Temple's bound for an excited level of H₆⁵⁺ as a triangle with spokes

Nuclei 1–3 (charge 1) are at height z = 0, 1.2 from the z axis, at azimuths 0°, 120° and 240°; nuclei 4–6 (charge 1) are at height z = 0, 3.2 from the z axis, at azimuths 0°, 120° and 240°. They are held fixed. An electron in ℝ³, at distances r₁, …, r₆ from them, has H = −½Δ − 1/r₁ − … − 1/r₆ in atomic units. We enclose the lowest level E that transforms like sin 3φ (φ is the azimuth) under D₃h, about the centroid, from a trial function's mean ⟨H⟩ and variance σ².

Bounds are rounded outwards (lower ones down, upper ones up), and gaps come from the printed numbers. Each basis's ⟨H⟩ and Eckart's numerator are rounded up, and ρ and Eckart's denominator down.

The point group D₃h makes the sites within {1–3} and {4–6} equivalent. The distances, which the sums use unrounded, are
site | to 1 | to 2 | to 3 | to 4 | to 5 | to 6 | others' charge/distance, summed
1 | 0 | 2.08 | 2.08 | 2 | 3.94 | 3.94 | 1.97
4 | 2 | 3.94 | 3.94 | 0 | 5.54 | 5.54 | 1.37

All trial functions below have E's symmetry. If ρ is at most the next level of that symmetry, then ⟨(H−E)(H−ρ)⟩ ≥ 0, so E ≥ ⟨H⟩ − σ²/(ρ − ⟨H⟩) once ⟨H⟩ < ρ. Birman–Schwinger with N Sturmian shells on each of the 6 sites and a bounded tail certifies these floors under the first three such levels:
N | lowest | second | third | time
2 | −2.37 | −2.21 | −2.01 | 10 ms
4 | −1.31 | −0.982 | −0.893 | 10 ms
6 | −1.12 | −0.735 | −0.577 | 20 ms
8 | −1.09 | −0.693 | −0.502 | 30 ms
12 | −1.09 | −0.684 | −0.494 | 0.1 s
20 | −1.082 | −0.6824 | −0.4931 | 3.6 s
So take ρ = −0.683.

Now give each site Gaussians with exponents 0.015×2.5ʲ, j = 0–16 for p, 0–7 for d and 2–5 for f, and keep their combinations of that symmetry; the interval integrals take 5.5 s. Temple uses the Ritz vector, and Lehmann's bound is Temple's maximized over the basis, which grows in j or in angular momentum, whichever gives the smaller σ². The split is the percentage of σ² within 0.1 of a site, from 0.1 to 1, and beyond 1 (uncertified).
basis | size | ⟨H⟩ | σ² ≤ | split | Temple | Lehmann | its gap/(−E)
p, j≤4 | 10 | −1.07956 | 0.0117 | 1/68/31 | −1.1091 | −1.0874 | 0.72%
p, j≤6 | 14 | −1.08049 | 0.00454 | 3/42/55 | −1.0920 | −1.0832 | 0.25%
pd, j≤6 | 28 | −1.08175 | 0.000898 | 14/76/10 | −1.0841 | −1.0830 | 0.12%
pd, j≤8 | 34 | −1.081769 | 0.000160 | 28/25/47 | −1.08218 | −1.08205 | 0.026%
pdf, j≤8 | 50 | −1.081799 | 6.55×10⁻⁵ | 64/24/12 | −1.08197 | −1.08195 | 0.014%
pdf, j≤11 | 56 | −1.0818000 | 1.18×10⁻⁵ | 9/23/68 | −1.081830 | −1.081822 | 0.0020%
pdf, j≤16 | 66 | −1.0818000 | 1.11×10⁻⁵ | 2/25/73 | −1.081828 | −1.081820 | 0.0018%
In the last row Temple's bound is 1.11×10⁻⁵/0.399 ≈ 2.8×10⁻⁵ under ⟨H⟩, and beats the Sturmian floor −1.082.

Raising the top exponent from 3.7 to 23 divides σ² by 5.6 and lifts Temple's bound by 0.0019, while the unrounded ⟨H⟩ moves by 2×10⁻⁵. In the row p, j≤6, Lehmann's vector cuts Temple's error, measured from −1.0818000, 7.3-fold although only 59% of it is the wanted state; 41% is the last row's second Ritz state, at −0.682.

Leaving out some of the 66 functions moves the two unrounded bounds as follows:
left out | ⟨H⟩ rises by | Lehmann falls by
j>8 | 1.5×10⁻⁷ | 0.00012
exponents up to 0.0375 | 2.0×10⁻⁶ | 3.4×10⁻⁶
d | 5.2×10⁻⁵ | 0.00041
f | 3.1×10⁻⁵ | 0.00012
those on {1–3} | 0.0037 | 0.00080
those on {4–6} | 0.0027 | 0.0085

The second level's floor from N = 2, −2.21, is under E itself and can't serve as ρ. With ρ = −0.982 from N = 4, Temple's last gap would be 0.00011 in place of 2.8×10⁻⁵. Lehmann's method with two levels under ρ = −0.494 gives E ≥ −1.081816. Its floor for the second level of this symmetry, with the second Ritz value, puts that level in [−0.682354, −0.682303], which is [0.399446, 0.399513] above E. By Eckart's inequality, at most (⟨H⟩ − E)/(ρ − E) ≤ 1.6×10⁻⁵/0.398 ≤ 4.1×10⁻⁵ of the last Ritz vector's squared norm lies outside the true state. Altogether −1.081816 ≤ E ≤ −1.0818.